Freezing one spin at a time: a lower bound for an 11-site piece of the triangular lattice in the Hubbard model

The sites, with one orbital each, lie on a triangular grid:

                 1
   2   3   4   5   6
 7       8       9
  10  11

The 14 nearest-neighbour bonds are 2–3–4–5–6, 10–11, 1–5, 1–6, 2–7, 3–8, 4–8, 5–9, 6–9, 7–10 and 8–11. The Hamiltonian is H = −t Σ hᵢⱼ + U Σ nᵢ↑nᵢ↓, where hᵢⱼ = Σσ (c†ᵢσ cⱼσ + h.c.) hops along a bond. Here t = 1 and U = 3, so energies are in units of t.

We bound E₀, the lowest energy of this finite lattice model with six electrons, from below using only 11×11 matrices.

Bounds are rounded outwards (lower ones down, upper ones up), unless marked “about”. Gaps and percentages come from the printed numbers.

The one-electron levels are −2.821, −2.286, −1.414, −1, 0, 0.159, 1 (twice), 1.414, 1.947 and 2, so six free electrons close a shell below a gap of 0.414. Minimizing the one-body part and the interaction separately gives about −13.04. From above, the best determinant found, with Sᶻ = 1, gives −10.672 and a Lanczos vector of spin 0 over 27,225 determinants gives E₀ ≤ −11.195, a correlation energy of 0.523.

Every multiplet has a state with three electrons of each spin. Write H = H↑ + H↓, where H↑ has the up spins' one-body terms and half of the interaction. The down electrons don't move in H↑ (a Falicov–Kimball model), so its minimum is found by freezing them on three sites, raising those by 1.5, and filling the lowest three levels. H↓ has the same minimum. There are 165 patterns, in 74 symmetry classes, and all were bounded in interval arithmetic in <0.01 s. These are the lowest eight and the highest two. A bond is cut if just one of its ends holds a frozen electron.

frozen on | equivalent patterns | bonds cut | moving electrons there | energy ≥
{1, 2, 11} | 2 | 6 | 0.23 | −6.0157
{1, 2, 7} | 4 | 4 | 0.18 | −5.9817
{1, 2, 9} | 2 | 6 | 0.26 | −5.9686
{1, 2, 3} | 4 | 5 | 0.27 | −5.8829
{2, 6, 11} | 1 | 7 | 0.31 | −5.8627
{2, 3, 11} | 2 | 5 | 0.30 | −5.8614
{1, 2, 4} | 4 | 7 | 0.30 | −5.8595
{1, 2, 8} | 4 | 7 | 0.31 | −5.8589
{3, 5, 8} | 1 | 8 | 0.60 | −5.3602
{3, 4, 8} | 1 | 3 | 0.23 | −5.3100

With {1, 2, 11} frozen, the filled levels are −2.677, −2.060 and −1.279, and the next is −0.186. Before rounding, the filled levels add up to the table's first energy, so E₀ ≥ 2×(−6.0157) = −12.0314. That closes 55% of the distance from −13.04 to the upper bound and leaves 160% of the correlation energy.

Nothing yet makes the frozen and the moving electrons share one density, as the two spins do at Sᶻ = 0 in any multiplet. Adding Σ wᵢ(nᵢ↑ − nᵢ↓) to H↑ and subtracting it from H↓ leaves H unchanged, and keeps the halves mirror images. A moving electron now pays wᵢ and a frozen one −wᵢ. The table gives mean densities per spin and site for the pattern above, each rounded on its own, and tuned values of w, with w₁ = 0.

equivalent sites | frozen | moving | trial state | w
1, 9 | 1/2 | 0.16 | 0.20 | 0
2, 11 | 1 | 0.07 | 0.20 | −0.09
3, 8 | 0 | 0.32 | 0.31 | 0.11
4 | 0 | 0.32 | 0.32 | 0.11
5 | 0 | 0.35 | 0.31 | 0.17
6 | 0 | 0.32 | 0.29 | 0.13
7, 10 | 0 | 0.44 | 0.33 | 0

lowest patterns now | bonds cut | filled levels' sum ≥ | Σw over the pattern | energy ≥
{1, 2, 3} | 5 | −5.7045 | 0.02 | −5.7245
{1, 3, 6} | 6 | −5.4811 | 0.24 | −5.7211
{4, 7, 8} | 6 | −5.5008 | 0.22 | −5.7208
{1, 3, 4} | 6 | −5.4994 | 0.22 | −5.7194
{1, 2, 7} | 4 | −5.8093 | −0.09 | −5.7193
{2, 3, 5} | 7 | −5.5279 | 0.19 | −5.7179

So E₀ ≥ 2×(−5.7245) = −11.4490, and the gap shrinks by 70%, to 49% of the correlation energy. For other U and electron numbers N the same steps give:

U | N | a lowest pattern at w = 0 | bonds cut | E₀ ≥ | with tuned w | E₀ ≤ (determinant)
−4 | 6 | {5, 7, 8} | 9 | −19.269 | −18.908 | −17.280
0.5 | 6 | {1, 2, 11} | 6 | −12.815 | −12.646 | −12.597
2 | 6 | {1, 2, 11} | 6 | −12.288 | −11.801 | −11.339
4 | 6 | {1, 2, 11} | 6 | −11.828 | −11.177 | −10.063
8 | 6 | {1, 2, 7} | 4 | −11.447 | −10.703 | −8.335
16 | 6 | {1, 2, 7} | 4 | −11.162 | −10.377 | −7.361
3 | 2 | {7} | 2 | −5.635 | −5.390 | −5.246
3 | 4 | {7, 10} | 2 | −10.073 | −9.334 | −8.929
3 | 8 | {1, 4, 6, 9} | 6 | −12.664 | −11.714 | −10.413
3 | 10 | {2, 4, 5, 6, 10} | 10 | −10.669 | −10.531 | −8.726
3 | 12 | {3, 4, 5, 6, 7, 8} | 8 | −7.622 | −6.866 | −4.916